Testing a trial state with one node for a quadratic-plus-sextic potential on the half-line

(a) A particle on the half-line x > 0, with ψ(0) = 0, has H = −d²/dx² + V with V = 2x⁶ − 9x² (ħ²/2m = 1). E₀ < E₁ < … are its levels. Writing ψ = xf(x) makes f a radial function in 3 dimensions, with ∇²f = f″ + 2f′/x and weight x². The state f = (x² − 1)φ with φ = x e^(−3x²/2) has as many nodes as the eigenfunction of E₁, and mean energy C. Prove or refute the claim E₁ ≤ C.
(b) As in (a), with V = 4x⁶ − 9x², f = (x² − 2/3)φ and φ = x e^(−2x²).
(c) As in (a), with V = 9x⁶ − 9x², f = (x² − 1/2)φ and φ = x e^(−5x²/2).

Bounds are rounded outwards (lower ones down, upper ones up), and C is rounded towards E₁. Gaps and percentages come from the rounded numbers as printed.

(a) The variational principle covers the trial state only if it is orthogonal to the exact lowest state. Here f′/φ = −3x³ + 6x − 1/x. Averaging over the normalized φ², ⟨xⁿ⁺²⟩/⟨xⁿ⟩ = (n + 5)/6, so ⟨1/x²⟩ = 2, ⟨x²⟩ = 5/6, ⟨x⁴⟩ = 35/36, ⟨x⁶⟩ = 35/24, ⟨x⁸⟩ = 385/144 and ⟨x¹⁰⟩ = 5005/864. Then
  norm = ⟨x⁴ − 2x² + 1⟩ = 35/36 − 5/3 + 1 = 11/36
  kinetic = ⟨9x⁶ − 36x⁴ + 42x² − 12 + 1/x²⟩ = 105/8 − 35 + 35 − 12 + 2 = 25/8
  potential = ⟨2x¹⁰ − 4x⁸ − 7x⁶ + 18x⁴ − 9x²⟩ = 5005/432 − 385/36 − 245/24 + 35/2 − 15/2 = 295/432
so C = (25/8 + 295/432)/(11/36) = 1645/132 > 12.4.

Let ξ = P exp(−∫W dx) have one node in x > 0. States that vanish at ξ's node form a subspace of codimension one, on which Barta's argument works on each side, so E₁ ≥ inf U with U = Hξ/ξ = V + div W − W² + (2WP′ − ∇²P)/P and div W = W′ + 2W/x. W is chosen to cancel the pole, and primes mean d/dx. Take P = x² − 6/5 and W = 25x³/24. Then
  2WP′ − ∇²P = 25x⁴/6 − 6 = (25x²/6 + 5)(x² − 6/5)
  V + div W − W² = 527x⁶/576 − 91x²/24
  U = 527x⁶/576 + 3x²/8 + 5
  U − 5 = 527x⁶/576 + 3x²/8 ≥ 0
so E₁ ≥ 5.

A second Ritz value is always an upper bound. Take φ = e^(−3x²/2) and the orthogonal χ = (x² − 1/2)φ. Matrix elements are taken as (g, Hh) = ∫(g′h′ + Vgh). Averaging over the normalized φ², ⟨xⁿ⁺²⟩/⟨xⁿ⟩ = (n + 3)/6, so ⟨x²⟩ = 1/2, ⟨x⁴⟩ = 5/12, ⟨x⁶⟩ = 35/72, ⟨x⁸⟩ = 35/48 and ⟨x¹⁰⟩ = 385/288. Then
  (φ, Hφ) = ⟨2x⁶⟩ = 35/36
  (φ, Hχ) = ⟨2x⁸ − x⁶ − 6x²⟩ = 35/24 − 35/72 − 3 = −73/36
  (χ, Hχ) = ⟨2x¹⁰ − 2x⁸ + x⁶/2 − 12x⁴ + 10x²⟩ = 385/144 − 35/24 + 35/144 − 5 + 5 = 35/24
  ‖χ‖² = ⟨x⁴ − x² + 1/4⟩ = 5/12 − 1/2 + 1/4 = 1/6
The Ritz values solve (E − 35/36)(E − 35/4) = 5329/216, so E₀ ≤ 175/36 − √((35/9)² + 5329/216) < −1.4 and E₁ ≤ 175/36 + √((35/9)² + 5329/216) < 11.2. That is less than C, so the claim is true here.

So 5.0 ≤ E₁ ≤ 11.2, a gap of 55% of the spacing E₁ − E₀ (11.2). Numerically (uncertified) E₁ ≈ 9.42. On the same scale the lower bound misses it by 39%, and the upper by 16%.

(b) Here f′/φ = −4x³ + 17x/3 − 2/(3x). Averaging over the normalized φ², ⟨xⁿ⁺²⟩/⟨xⁿ⟩ = (n + 5)/8, so ⟨1/x²⟩ = 8/3, ⟨x²⟩ = 5/8, ⟨x⁴⟩ = 35/64, ⟨x⁶⟩ = 315/512, ⟨x⁸⟩ = 3465/4096 and ⟨x¹⁰⟩ = 45045/32768. Then
  norm = ⟨x⁴ − 4x²/3 + 4/9⟩ = 35/64 − 5/6 + 4/9 = 91/576
  kinetic = ⟨16x⁶ − 136x⁴/3 + 337x²/9 − 68/9 + 4/(9x²)⟩ = 315/32 − 595/24 + 1685/72 − 68/9 + 32/27 = 1801/864
  potential = ⟨4x¹⁰ − 16x⁸/3 − 65x⁶/9 + 12x⁴ − 4x²⟩ = 45045/8192 − 1155/256 − 2275/512 + 105/16 − 5/2 = 4965/8192
so C = (1801/864 + 4965/8192)/(91/576) > 17.03.

Take P = x² − 5/8 and W = 8x³/5 + 7x/5. Then
  2WP′ − ∇²P = 32x⁴/5 + 28x²/5 − 6 = (32x²/5 + 48/5)(x² − 5/8)
  V + div W − W² = 36x⁶/25 − 112x⁴/25 − 74x²/25 + 21/5
  U = 36x⁶/25 − 112x⁴/25 + 86x²/25 + 69/5
  U − 137/10 = 36x⁶/25 − 112x⁴/25 + 86x²/25 + 1/10 = (36/25)x²(x² − 19/12)² + (2/25)(x² − 17/16)² + 31/3200 ≥ 0
so E₁ ≥ 137/10 = 13.7.

Take φ = e^(−2x²) and the orthogonal χ = (x² − 3/8)φ. Averaging over the normalized φ², ⟨xⁿ⁺²⟩/⟨xⁿ⟩ = (n + 3)/8, so ⟨x²⟩ = 3/8, ⟨x⁴⟩ = 15/64, ⟨x⁶⟩ = 105/512, ⟨x⁸⟩ = 945/4096 and ⟨x¹⁰⟩ = 10395/32768. Then
  (φ, Hφ) = ⟨4x⁶ + 7x²⟩ = 105/128 + 21/8 = 441/128
  (φ, Hχ) = ⟨4x⁸ − 3x⁶/2 + 7x⁴ − 85x²/8⟩ = 945/1024 − 315/1024 + 105/64 − 255/64 = −885/512
  (χ, Hχ) = ⟨4x¹⁰ − 3x⁸ + 121x⁶/16 − 85x⁴/4 + 703x²/64⟩ = 10395/8192 − 2835/4096 + 12705/8192 − 1275/256 + 2109/512 = 5187/4096
  ‖χ‖² = ⟨x⁴ − 3x²/4 + 9/64⟩ = 15/64 − 9/32 + 9/64 = 3/32
The Ritz values solve (E − 441/128)(E − 1729/128) = 261075/8192, so E₀ ≤ 1085/128 − √((161/32)² + 261075/8192) < 0.92 and E₁ ≤ 1085/128 + √((161/32)² + 261075/8192) < 16.04. That is less than C, so the claim is true here.

So 13.70 ≤ E₁ ≤ 16.04, a gap of 17% of the spacing E₁ − E₀ (13.4). Numerically (uncertified) E₁ ≈ 14.163. On the same scale the lower bound misses it by 3.5%, and the upper by 14%.

(c) Here f′/φ = −5x³ + 11x/2 − 1/(2x). Averaging over the normalized φ², ⟨xⁿ⁺²⟩/⟨xⁿ⟩ = (n + 5)/10, so ⟨1/x²⟩ = 10/3, ⟨x²⟩ = 1/2, ⟨x⁴⟩ = 7/20, ⟨x⁶⟩ = 63/200, ⟨x⁸⟩ = 693/2000 and ⟨x¹⁰⟩ = 9009/20000. Then
  norm = ⟨x⁴ − x² + 1/4⟩ = 7/20 − 1/2 + 1/4 = 1/10
  kinetic = ⟨25x⁶ − 55x⁴ + 141x²/4 − 11/2 + 1/(4x²)⟩ = 63/8 − 77/4 + 141/8 − 11/2 + 5/6 = 19/12
  potential = ⟨9x¹⁰ − 9x⁸ − 27x⁶/4 + 9x⁴ − 9x²/4⟩ = 81081/20000 − 6237/2000 − 1701/800 + 63/20 − 9/8 = 8343/10000
so C = (19/12 + 8343/10000)/(1/10) = 72529/3000 > 24.1.

The harmonic potential V₀ = 16x² has levels eₙ = 4(4n + 3). Since
  V − V₀ + 129/8 = 9x⁶ − 25x² + 129/8 = (x² − 1)²(9x² + 10) + 8(x² − 7/8)² ≥ 0
min–max gives E₁ ≥ 28 − 129/8 = 95/8.

Take φ = e^(−5x²/2) and the orthogonal χ = (x² − 3/10)φ. Averaging over the normalized φ², ⟨xⁿ⁺²⟩/⟨xⁿ⟩ = (n + 3)/10, so ⟨x²⟩ = 3/10, ⟨x⁴⟩ = 3/20, ⟨x⁶⟩ = 21/200, ⟨x⁸⟩ = 189/2000 and ⟨x¹⁰⟩ = 2079/20000. Then
  (φ, Hφ) = ⟨9x⁶ + 16x²⟩ = 189/200 + 24/5 = 1149/200
  (φ, Hχ) = ⟨9x⁸ − 27x⁶/10 + 16x⁴ − 74x²/5⟩ = 1701/2000 − 567/2000 + 12/5 − 111/25 = −1473/1000
  (χ, Hχ) = ⟨9x¹⁰ − 27x⁸/5 + 1681x⁶/100 − 148x⁴/5 + 286x²/25⟩ = 18711/20000 − 5103/10000 + 35301/20000 − 111/25 + 429/125 = 11823/10000
  ‖χ‖² = ⟨x⁴ − 3x²/5 + 9/100⟩ = 3/20 − 9/50 + 9/100 = 3/50
The Ritz values solve (E − 1149/200)(E − 3941/200) = 723243/20000, so E₀ ≤ 509/40 − √((349/50)² + 723243/20000) < 3.6 and E₁ ≤ 509/40 + √((349/50)² + 723243/20000) < 22.0. That is less than C, so the claim is true here.

So 11.8 ≤ E₁ ≤ 22.0, a gap of 60% of the spacing E₁ − E₀ (16.9). Numerically (uncertified) E₁ ≈ 20.23. On the same scale the lower bound misses it by 50%, and the upper by 10%.